Diamagnetism and the Landau bound combined

(a) A particle in the plane has H = Π² + V, where Π = p − A and ħ = 2m = 1. The field curl A is B = r² + 1, and V = r² + 2r. Enclose its lowest energy E₀ over all angular momenta.
(b) As in (a), with B = 3r² + 1.

Bounds are rounded outwards (lower ones down, upper ones up). Gaps and percentages come from the rounded numbers as printed.

(a) As [Π₁, Π₂] = iB, Π² − B is a square. By the diamagnetic inequality also Π² ≥ div W − W² for any radial field W, with div W = W′ + W/r. Mixing them in shares θ and 1 − θ gives H ≥ U = V + θB + (1 − θ)(div W − W²).

θ = 1 has U = 2r² + 2r + 1, and so E₀ ≥ 1.

θ = 0 with W = r + 1/2 has
  U = r² + 2r + (−r² − r + 7/4 + 1/(2r)) = r + 7/4 + 1/(2r)
  r(U − 25/8) = r² − 11r/8 + 1/2 = (r − 11/16)² + 7/256 ≥ 0
so E₀ ≥ 25/8 = 3.125.

θ = 1/4 with W = 5r/4 + 1/2 has
  U = r² + 2r + (1/4)(r² + 1) + (3/4)(−25r²/16 − 5r/4 + 9/4 + 1/(2r)) = 5r²/64 + 17r/16 + 31/16 + 3/(8r)
  r(U − 16/5) = 5r³/64 + 17r²/16 − 101r/80 + 3/8 = (r − 2/3)²(5r/64 + 281/480) + (93/160)(r − 4/9)² ≥ 0
so E₀ ≥ 16/5 = 3.2.

Upper bound. Take A azimuthal, of size r³/4 + r/2. Radial states see the potential r⁶/16 + r⁴/4 + 5r²/4 + 2r. The state ψ = e^(−a²r²/2) has ⟨rⁿ⁺²⟩/⟨rⁿ⟩ = (n + 2)/(2a²) and ⟨r⟩ = √π/(2a), and kinetic energy a². So ⟨H⟩ = a² + 3/(8a⁶) + 1/(2a⁴) + 5/(4a²) + √π/a, which has a minimum near a = 1.35, and a = 4/3 gives E₀ ≤ 16/9 + 2187/32768 + 81/512 + 45/64 + 3√π/4 < 4.0352.

So 3.2000 ≤ E₀ ≤ 4.0352, a gap of 38% of ⟨Π²⟩ (2.17). Numerically (uncertified) E₀ ≈ 4.03140. On the same scale the lower bounds 1.0000, 3.1250 and 3.2000 miss it by 140%, 42% and 38%, and the upper by 0.18%.

(b) θ = 1 has U = 4r² + 2r + 1, and so E₀ ≥ 1.

θ = 0 with W = r + 1/2 has
  U = r² + 2r + (−r² − r + 7/4 + 1/(2r)) = r + 7/4 + 1/(2r)
  r(U − 25/8) = r² − 11r/8 + 1/2 = (r − 11/16)² + 7/256 ≥ 0
so E₀ ≥ 25/8 > 3.12.

θ = 1/3 with W = 5r/3 + 1/3 has
  U = r² + 2r + (1/3)(3r² + 1) + (2/3)(−25r²/9 − 10r/9 + 29/9 + 1/(3r)) = 4r²/27 + 34r/27 + 67/27 + 2/(9r)
  r(U − 89/25) = 4r³/27 + 34r²/27 − 728r/675 + 2/9 = (r − 2/5)²(4r/27 + 62/45) + 2/1125 ≥ 0
so E₀ ≥ 89/25 = 3.56.

Upper bound. Take A azimuthal, of size 3r³/4 + r/2. Radial states see the potential 9r⁶/16 + 3r⁴/4 + 5r²/4 + 2r. The state ψ = e^(−a²r²/2) has ⟨rⁿ⁺²⟩/⟨rⁿ⟩ = (n + 2)/(2a²) and ⟨r⟩ = √π/(2a), and kinetic energy a². So ⟨H⟩ = a² + 27/(8a⁶) + 3/(2a⁴) + 5/(4a²) + √π/a, which has a minimum near a = 1.54, and a = 3/2 gives E₀ ≤ 9/4 + 8/27 + 8/27 + 5/9 + 2√π/3 = 367/108 + 2√π/3 < 4.58.

So 3.56 ≤ E₀ ≤ 4.58, a gap of 35% of ⟨Π²⟩ (2.94). Numerically (uncertified) E₀ ≈ 4.542. On the same scale the lower bounds 1.00, 3.12 and 3.56 miss it by 120%, 48% and 33%, and the upper by 1.3%.